Borromean windows of AAAAAA and its parts, in Morse wells

Particles move in the three-dimensional continuum at zero total momentum, with H = Σkᵢpᵢ² + gΣxᵢⱼ v(rᵢⱼ), p = −i∇ and v(r) = exp(−2r) − exp(−r). Here k = ħ²/2m is 1/2 for A, and x is 1 for AA. Like particles are bosons. For AAA, AAAA, AAAAA and AAAAAA, numbered as written, bound the critical g above which H has negative spectrum. Which can be bound while none of their parts is?

Bounds are rounded outwards (lower ones down, upper ones up), which can only narrow a proved window. The table's ratios come from the printed bounds, and are also rounded outwards.

Counting nodes at zero energy shows that p² + gv first binds at g₀ ∈ [1.8283, 1.8284]. So a pair binds at g₀(kᵢ + kⱼ)/x, which is in [1.828, 1.829] for AA.
If the kinetic energy T is at least Σaᵢⱼpᵢⱼ², with each pᵢⱼ conjugate to rᵢⱼ, then H ≥ 0 for g ≤ g₀ min(a/x). The naive shares (kᵢ + kⱼ)/(number of bodies − 1) drop each pair's overall motion, and Hall and Post's (kᵢ + kⱼ)(mᵢ + mⱼ)/Σm do not. Shares and their equations are exact rationals, used unrounded, and decimals of a/x are rounded down. In the other direction, a trial state has negative energy above g = ⟨T⟩/⟨−Σxv⟩.

AAA. For AA, the naive a/x = 1/2 gives 0.914, and Hall and Post's 2/3 gives 1.218. A Gaussian with ⟨r²⟩ ≈ 19.4 has ⟨T⟩ ≤ 0.2316 and ⟨Σxv⟩ ≤ −0.1280, so its energy is negative from g = 1.810.

AAAA. For AA, the naive a/x = 1/3 gives 0.609, and Hall and Post's 1/2 gives 0.914. A Gaussian with ⟨r²⟩ ≈ 19.4 has ⟨T⟩ ≤ 0.3474 and ⟨Σxv⟩ ≤ −0.2560, so its energy is negative from g = 1.358.

AAAAA. For AA, the naive a/x = 1/4 gives 0.457, and Hall and Post's 2/5 gives 0.731. A Gaussian with ⟨r²⟩ ≈ 19.4 has ⟨T⟩ ≤ 0.4632 and ⟨Σxv⟩ ≤ −0.4267, so its energy is negative from g = 1.086.

AAAAAA. For AA, the naive a/x = 1/5 gives 0.365, and Hall and Post's 1/3 gives 0.609. A Gaussian with ⟨r²⟩ ≈ 19.4 has ⟨T⟩ ≤ 0.5790 and ⟨Σxv⟩ ≤ −0.6400, so its energy is negative from g = 0.905.

Sums of correlated Gaussians (their number and time in brackets) give upper bounds. The last column is the critical g relative to the g at which one of the cluster's pairs first binds, so it is at most 1.
cluster | critical g ≥ | ≤, small basis | ≤, large basis | ratio
AAA | 1.218 | 1.459 (8, 0.5 s) | 1.458 (32, 6.9 s) | [0.665, 0.798]
AAAA | 0.914 | 1.164 (6, 1.9 s) | 1.162 (28, 40 s) | [0.499, 0.636]
AAAAA | 0.731 | 0.960 (5, 13 s) | 0.959 (12, 71 s) | [0.399, 0.525]
AAAAAA | 0.609 | 0.816 (4, 85 s) | 0.814 (7, 186 s) | [0.332, 0.446]
AAA is bound with no bound part for 1.458 < g ≤ 1.828. AAAA is bound with no bound part for 1.162 < g ≤ 1.218. AAAAA has negative spectrum before any pair does, but AAAA is only excluded up to 0.914, so which of them binds first is undecided. AAAAAA has negative spectrum before any pair does, but AAAAA is only excluded up to 0.731, so which of them binds first is undecided.